Order of two Bloch levels at Γ in a simple cubic lattice with space group Pa3̄

A particle in the infinite continuum has H = −∇² + V, with

V = −0.5 C₁ − 0.6 C₂
C₁ = cos 2x + cos 2y + cos 2z
C₂ = cos 2x sin 2y sin z + cyclic

Lengths are in units of a/2π and energies of (2πħ/a)²/2m, for a cube of side a. Reciprocal vectors G = (h, j, l) have integer entries, and |G|² = h² + j² + l².

At Bloch vector k = (0, 0, 0), sector A is even under (x, y, z) → (x + π, y, −z + π), and odd under (−x + π, y + π, z) and (x, −y + π, z + π). Sector B is even under (x + π, y, −z + π) and (x, −y + π, z + π), and odd under (−x + π, y + π, z). Bound their lowest levels, E_A and E_B, and Δ = E_B − E_A. “+ cyclic” adds the two images, under x → y → z → x, of all the terms before it in its sum.

Bounds are rounded outwards (lower ones down, upper ones up), and each term in a sum's upper bound is rounded up. Percentages, and bounds on Δ for this V, come from the printed numbers.

Term by term V ≥ −(0.5×3 + 0.6×3) = −3.3, and subdividing the cell proves V ≥ v = −1.52.

Sector A has symmetrized waves of kinetic energy 1, 2, 2, …, of which nine are needed.

function | kinetic energy t | mean square
f₁ = cos y | 1 | 1/2
f₂ = cos 2x cos y | 5 | 1/4
f₃ = cos y cos 2z | 5 | 1/4
f₄ = cos 2x sin y sin z | 6 | 1/8
f₅ = sin x cos y sin 2z | 6 | 1/8
f₆ = cos 3y | 9 | 1/2
f₇ = sin 2x sin 2y cos 2z | 12 | 1/8
f₈ = cos 2x sin 3y sin z | 14 | 1/8
f₉ = sin x cos 3y sin 2z | 14 | 1/8

C₁f₁ = (1/2) f₁ + f₂ + f₃ + (1/2) f₆
C₂f₁ = (1/2) f₄ + (1/2) f₅ + (1/2) f₇ + (1/2) f₈ + (1/2) f₉
Vf₁ = −0.25 f₁ − 0.5 f₂ − 0.5 f₃ − 0.3 f₄ − 0.3 f₅ − 0.25 f₆ − 0.3 f₇ − 0.3 f₈ − 0.3 f₉

So f₁ has energy θ = 1 − 0.25 = 0.75, and squared couplings (after normalization) w₂ = 0.5²/2 = 0.125, w₃ = 0.5²/2 = 0.125, w₄ = 0.3²/4 = 0.0225, w₅ = 0.3²/4 = 0.0225, w₆ = 0.25² = 0.0625, w₇ = 0.3²/4 = 0.0225, w₈ = 0.3²/4 = 0.0225 and w₉ = 0.3²/4 = 0.0225. W = V − v is nonnegative with mean 1.27 in f₁, so Cauchy–Schwarz gives W ≥ |Wf₁⟩⟨Wf₁|/⟨f₁, Wf₁⟩ (Aronszajn). This rank-one term lifts the lowest level of −∇² + v from −0.52 to at least E, for any E between that and the next level, 0.48, at which Σ w/(t + v − E) ≤ 1.27²/(E + 0.52) − 1.27. At E = 0.47 the left side is 0.25/3.01 + 0.045/4.01 + 0.0625/7.01 + 0.0225/10.01 + 0.045/12.01 ≤ 0.084 + 0.012 + 0.009 + 0.003 + 0.004 = 0.112 and the right is at least 0.359, so E_A ≥ 0.47. V averages −0.25 in f₂, so f₁ + u f₂ has energy (0.75 − 0.5 u + 2.375 u²)/(1 + 0.5 u²), and u = 0.12 gives E_A ≤ 0.72.

Sector B starts at t = 1, 2, 3, …, of which ten are needed.

function | t | mean square
g₁ = sin y | 1 | 1/2
g₂ = cos 2x sin y | 5 | 1/4
g₃ = sin y cos 2z | 5 | 1/4
g₄ = cos 2x cos y sin z | 6 | 1/8
g₅ = sin x sin y sin 2z | 6 | 1/8
g₆ = sin 2x cos 2z | 8 | 1/4
g₇ = sin 3y | 9 | 1/2
g₈ = sin 2x cos 2y cos 2z | 12 | 1/8
g₉ = cos 2x cos 3y sin z | 14 | 1/8
g₁₀ = sin x sin 3y sin 2z | 14 | 1/8

C₁g₁ = −(1/2) g₁ + g₂ + g₃ + (1/2) g₇
C₂g₁ = (1/2) g₄ − (1/2) g₅ + (1/2) g₆ − (1/2) g₈ − (1/2) g₉ + (1/2) g₁₀
Vg₁ = 0.25 g₁ − 0.5 g₂ − 0.5 g₃ − 0.3 g₄ + 0.3 g₅ − 0.3 g₆ − 0.25 g₇ + 0.3 g₈ + 0.3 g₉ − 0.3 g₁₀

Here θ = 1 + 0.25 = 1.25, and w₂ = 0.5²/2 = 0.125, w₃ = 0.5²/2 = 0.125, w₄ = 0.3²/4 = 0.0225, w₅ = 0.3²/4 = 0.0225, w₆ = 0.3²/2 = 0.045, w₇ = 0.25² = 0.0625, w₈ = 0.3²/4 = 0.0225, w₉ = 0.3²/4 = 0.0225 and w₁₀ = 0.3²/4 = 0.0225. Now W has mean 1.77, and E = 0.47 lies between −0.52 and 0.48. The sum is 0.25/3.01 + 0.045/4.01 + 0.045/6.01 + 0.0625/7.01 + 0.0225/10.01 + 0.045/12.01 ≤ 0.084 + 0.012 + 0.008 + 0.009 + 0.003 + 0.004 = 0.120, against 1.77²/0.99 − 1.77 ≥ 1.394, so E_B ≥ 0.47. V averages 0.25 in g₂, so g₁ + u g₂ has energy (1.25 − 0.5 u + 2.625 u²)/(1 + 0.5 u²), and u = 0.12 gives E_B ≤ 1.22.

So far −0.25 ≤ Δ ≤ 0.75, which leaves the order open. Now let P project on a sector's n functions of least kinetic energy, listed above or not. Ritz's upper bound ignores the rest. Schur's lower bound keeps the couplings to them, but lowers V to −1.52 among them. Aronszajn's lowers W = V + 1.52 ≥ 0 to WP(PWP)⁻¹PW, and also bounds the second level, which Temple's inequality needs.

sector | n | Ritz (upper) | Schur | Aronszajn | Temple | (upper − best lower)/splitting | time
A | 1 | 0.75 | 0.47 | 0.47 | no bound | 57% | 4 ms
A | 3 | 0.75 | 0.63 | 0.64 | 0.05 | 22% | 4 ms
A | 7 | 0.689 | 0.662 | 0.663 | 0.460 | 5.3% | 4 ms
A | 19 | 0.6733 | 0.6671 | 0.6672 | 0.5842 | 1.2% | 6 ms
A | 43 | 0.667985 | 0.667930 | 0.667931 | 0.666437 | 0.011% | 10 ms
A | 100 | 0.66793481 | 0.66793418 | 0.66793418 | 0.66790520 | 0.00013% | 28 ms
B | 1 | 1.25 | 0.47 | 0.47 | no bound | 158% | 4 ms
B | 3 | 1.25 | 1.10 | 1.11 | 0.52 | 28% | 3 ms
B | 7 | 1.189 | 1.150 | 1.151 | 0.888 | 7.7% | 4 ms
B | 16 | 1.1650 | 1.1594 | 1.1595 | 1.0869 | 1.1% | 5 ms
B | 38 | 1.16031 | 1.16016 | 1.16016 | 1.15681 | 0.030% | 9 ms
B | 86 | 1.1601837 | 1.1601786 | 1.1601786 | 1.1599974 | 0.0010% | 22 ms

Hence 0.49224379 ≤ Δ ≤ 0.49224952, and A is lower. Among all the levels at this k (uncertified), E_A is shared by bands 2 to 4 and E_B is shared by bands 5 to 7.

First-order perturbation theory gives Δ = 0.5. Second order gives 0.75 − 0.25/4 − 0.045/5 − 0.0625/8 − 0.0225/11 − 0.045/13 ≈ 0.66518 for A, which is provably too low, by about 0.56% of |Δ|. For B it gives 1.25 − 0.25/4 − 0.045/5 − 0.045/7 − 0.0625/8 − 0.0225/11 − 0.045/13 ≈ 1.15875, which is provably too low, by about 0.29% of |Δ|.

By Hellmann–Feynman, ⟨C⟩ is a level's slope in that term's amplitude. The means in the converged states are uncertified, and the last column is proved.

term | mean in f₁ | in state A | in g₁ | in state B | Δ without the term
C₁ | 1/2 | 0.77 | −1/2 | −0.22 | [−0.00641, −0.00640]
C₂ | 0 | 0.04 | 0 | 0.07 | [0.499, 0.500]

Removing C₁ reverses the order.